Onsager's bound for 50 line charges in a round harmonic trap

50 classical line charges (or point vortices) move in a plane: 25 of kind A (charge q = 2, stiffness s = 1) and 25 of kind B (charge q = 1, stiffness s = 4). A pair at distance r has the energy −qq′ ln r, and the trap gives each particle qsρ²/2, where ρ is its distance from the centre. Enclose the lowest energy E₀.

Bounds are rounded outwards (lower ones down, upper ones up). Percentage gaps come from the printed bounds.

Onsager's idea is to smear each charge over a disc of radius a. By Newton's theorem that can only lower the repulsions, and it adds the self-energy q²(1/8 − ½ ln a). The result is a charged fluid, whose energy is convex in its density, so it can't lie below the fluid's equilibrium.

The fluid. A layer that encloses the charge y balances at ρ² = y/s, and adds (y/2)(1 − ln(y/s)) per unit charge, whose integral is y²(3/8 − ¼ ln(y/s)). Stiffer kinds lie inside, with empty gaps between them.
kind | y | ρ | energy
B | 0 to 25 | 0 to 2.5 | −51.97
A | 25 to 75 | 5 to 8.66 | −3693.52
The total is −3745.49.

Smearing also raises a particle's trap energy by (1/4)qsa². The two costs are least at a² = q/s, when the disc has the fluid's density, and then total q²(3/8 − ½ ln a). The table uses the unrounded a.
kind | a | cost each | cost in all
A | 1.4142 | 0.80685 | 20.17
B | 0.5 | 0.72157 | 18.04
Subtracting 38.21 gives E₀ ≥ −3783.70.

The best of 300 numerical descents gives −3783.70 ≤ E₀ ≤ −3780.99. Its particles lie at these ρ:
kind | fluid | crystal | 2a | median distance to the nearest particle of any kind
A | 5.00–8.66 | 2 at 5.87, 10 at 6.11–6.25, 13 at 7.58–7.76 | 2.83 | 2.36
B | 0.00–2.50 | 3 at 0.51–0.52, 8 at 1.19–1.36, 14 at 2.04–2.13 | 1.00 | 0.86

Overlapping discs account for 9.5% of the gap (uncertified, from unrounded values): 25 AA pairs within 2.83, the closest at 2.15 (8.6%) and 41 BB pairs within 1.00, the closest at 0.83 (0.9%). The rest is the smeared crystal's energy above the fluid's. Relative to Σq² = 125, the gap is 2.2%. Other shapes, each at its best size, do no better:
smearing | lower bound | gap
hollow rings | −3789.74 | 7.0%
Gaussian clouds | −3786.11 | 4.1%
discs of one radius, 0.913 | −3798.1 | 14%